Testing eight moments of three qubits

X, Y, Z are Pauli matrices. Does any state have these means?
  (a) ⟨Z₂⟩ = −0.2, ⟨X₂Z₃⟩ = −0.6, ⟨Y₂Y₃⟩ = −0.4, ⟨Z₁X₂⟩ = −0.4, ⟨Z₁Z₃⟩ = 0.2, ⟨Z₂X₃⟩ = 0.8, ⟨Z₁X₂X₃⟩ = −0.4, ⟨Z₁Z₂Z₃⟩ = −0.2
  (b) ⟨Z₂⟩ = −0.6, ⟨X₂Z₃⟩ = 0, ⟨Y₂Y₃⟩ = 0.4, ⟨Z₁X₂⟩ = 0.5, ⟨Z₁Z₃⟩ = 0.4, ⟨Z₂X₃⟩ = 0, ⟨Z₁X₂X₃⟩ = 0.7, ⟨Z₁Z₂Z₃⟩ = −0.8
  (c) ⟨Z₂⟩ = 0.2, ⟨X₂Z₃⟩ = −0.6, ⟨Y₂Y₃⟩ = −0.1, ⟨Z₁X₂⟩ = −0.4, ⟨Z₁Z₃⟩ = 1, ⟨Z₂X₃⟩ = −0.5, ⟨Z₁X₂X₃⟩ = 0.5, ⟨Z₁Z₂Z₃⟩ = 0
  (d) ⟨Z₂⟩ = 0.9, ⟨X₂Z₃⟩ = −0.1, ⟨Y₂Y₃⟩ = 0.2, ⟨Z₁X₂⟩ = −0.2, ⟨Z₁Z₃⟩ = 0.7, ⟨Z₂X₃⟩ = 0.5, ⟨Z₁X₂X₃⟩ = 0.2, ⟨Z₁Z₂Z₃⟩ = 0.8

(a) For A = x₁ + x₂·Z₁X₂ + x₃·iZ₁Y₂ + x₄·Z₂X₃ + x₅·X₂Z₃ with real x, every state has ⟨A†A⟩ = xᵀMx ≥ 0. Here Mᵢⱼ is the real part of ⟨Oᵢ†Oⱼ⟩, for the operators O in A:
  M₁₁ = 1; M₁₂ = ⟨Z₁X₂⟩; M₁₃ = 0; M₁₄ = ⟨Z₂X₃⟩; M₁₅ = ⟨X₂Z₃⟩
  M₂₂ = 1; M₂₃ = −⟨Z₂⟩; M₂₄ = 0; M₂₅ = ⟨Z₁Z₃⟩
  M₃₃ = 1; M₃₄ = ⟨Z₁X₂X₃⟩; M₃₅ = −⟨Z₁Z₂Z₃⟩
  M₄₄ = 1; M₄₅ = ⟨Y₂Y₃⟩
  M₅₅ = 1
With the given numbers, M = [[1, −0.4, 0, 0.8, −0.6], [−0.4, 1, 0.2, 0, 0.2], [0, 0.2, 1, −0.4, 0.2], [0.8, 0, −0.4, 1, −0.4], [−0.6, 0.2, 0.2, −0.4, 1]]. No principal 2 × 2 minor is negative. Completing squares,
  5xᵀMx = (1/5)(5x₁ − 2x₂ + 4x₄ − 3x₅)² + (1/5)(x₂ + 5x₃ − 2x₄ + x₅)² + (1/25)(10x₂ + 5x₄ + 4x₅)² + (1/1475)(−50x₂ + 59x₅)² − (100/59)x₂².

The squared forms are independent, so a negative coefficient makes xᵀMx negative for some x, and no state has these means. For example, A = 4 + 2Z₁X₂ − 2iZ₁Y₂ − 3Z₂X₃ + X₂Z₃ demands 34 + 16⟨Z₁X₂⟩ − 24⟨Z₂X₃⟩ + 8⟨X₂Z₃⟩ + 8⟨Z₂⟩ + 4⟨Z₁Z₃⟩ + 12⟨Z₁X₂X₃⟩ + 4⟨Z₁Z₂Z₃⟩ − 6⟨Y₂Y₃⟩ ≥ 0, but 34 + 16·(−0.4) − 24·0.8 + 8·(−0.6) + 8·(−0.2) + 4·0.2 + 12·(−0.4) + 4·(−0.2) − 6·(−0.4) = −0.4.

(b) With the given numbers, M = [[1, 0.5, 0, 0, 0], [0.5, 1, 0.6, 0, 0.4], [0, 0.6, 1, 0.7, 0.8], [0, 0, 0.7, 1, 0.4], [0, 0.4, 0.8, 0.4, 1]]. Completing squares,
  10xᵀMx = (5/2)(2x₁ + x₂)² + (1/10)(7x₃ + 10x₄ + 4x₅)² + (1/30)(15x₂ + 12x₃ + 8x₅)² + (1/30)(3x₃ + 20x₅)² − (106/15)x₅².

No state has these means: A = 1 − 2Z₁X₂ + 3iZ₁Y₂ − 2Z₂X₃ − X₂Z₃ demands 19 − 4⟨Z₁X₂⟩ − 4⟨Z₂X₃⟩ − 2⟨X₂Z₃⟩ + 12⟨Z₂⟩ + 4⟨Z₁Z₃⟩ − 12⟨Z₁X₂X₃⟩ + 6⟨Z₁Z₂Z₃⟩ + 4⟨Y₂Y₃⟩ ≥ 0, but 19 − 4·0.5 + 12·(−0.6) + 4·0.4 − 12·0.7 + 6·(−0.8) + 4·0.4 = −0.2.

(c) With the given numbers, M = [[1, −0.4, 0, −0.5, −0.6], [−0.4, 1, −0.2, 0, 1], [0, −0.2, 1, 0.5, 0], [−0.5, 0, 0.5, 1, −0.1], [−0.6, 1, 0, −0.1, 1]]. Completing squares,
  10xᵀMx = (1/10)(−2x₂ + 10x₃ + 5x₄)² + (1/10)(10x₁ − 4x₂ − 5x₄ − 6x₅)² + (1/5)(−x₂ + 5x₄ − 4x₅)² + (1/20)(17x₂ + 8x₅)² − (133/20)x₂².

No state has these means: A = 1 − Z₁X₂ − iZ₁Y₂ + Z₂X₃ + 2X₂Z₃ demands 8 − 2⟨Z₁X₂⟩ + 2⟨Z₂X₃⟩ + 4⟨X₂Z₃⟩ − 2⟨Z₂⟩ − 4⟨Z₁Z₃⟩ − 2⟨Z₁X₂X₃⟩ + 4⟨Z₁Z₂Z₃⟩ + 4⟨Y₂Y₃⟩ ≥ 0, but 8 − 2·(−0.4) + 2·(−0.5) + 4·(−0.6) − 2·0.2 − 4 − 2·0.5 + 4·(−0.1) = −0.4.

(d) With the given numbers, M = [[1, −0.2, 0, 0.5, −0.1], [−0.2, 1, −0.9, 0, 0.7], [0, −0.9, 1, 0.2, −0.8], [0.5, 0, 0.2, 1, 0.2], [−0.1, 0.7, −0.8, 0.2, 1]]. Completing squares,
  10xᵀMx = (1/10)(10x₁ − 2x₂ + 5x₄ − x₅)² + (1/10)(−9x₂ + 10x₃ + 2x₄ − 8x₅)² + (1/150)(15x₂ + 28x₄ − 4x₅)² + (1/42150)(281x₄ + 727x₅)² − (2570/281)x₅².

No state has these means: A = 1 + Z₁X₂ + 2iZ₁Y₂ − Z₂X₃ + X₂Z₃ demands 8 + 2⟨Z₁X₂⟩ − 2⟨Z₂X₃⟩ + 2⟨X₂Z₃⟩ − 4⟨Z₂⟩ + 2⟨Z₁Z₃⟩ − 4⟨Z₁X₂X₃⟩ − 4⟨Z₁Z₂Z₃⟩ − 2⟨Y₂Y₃⟩ ≥ 0, but 8 + 2·(−0.2) − 2·0.5 + 2·(−0.1) − 4·0.9 + 2·0.7 − 4·0.2 − 4·0.8 − 2·0.2 = −0.2.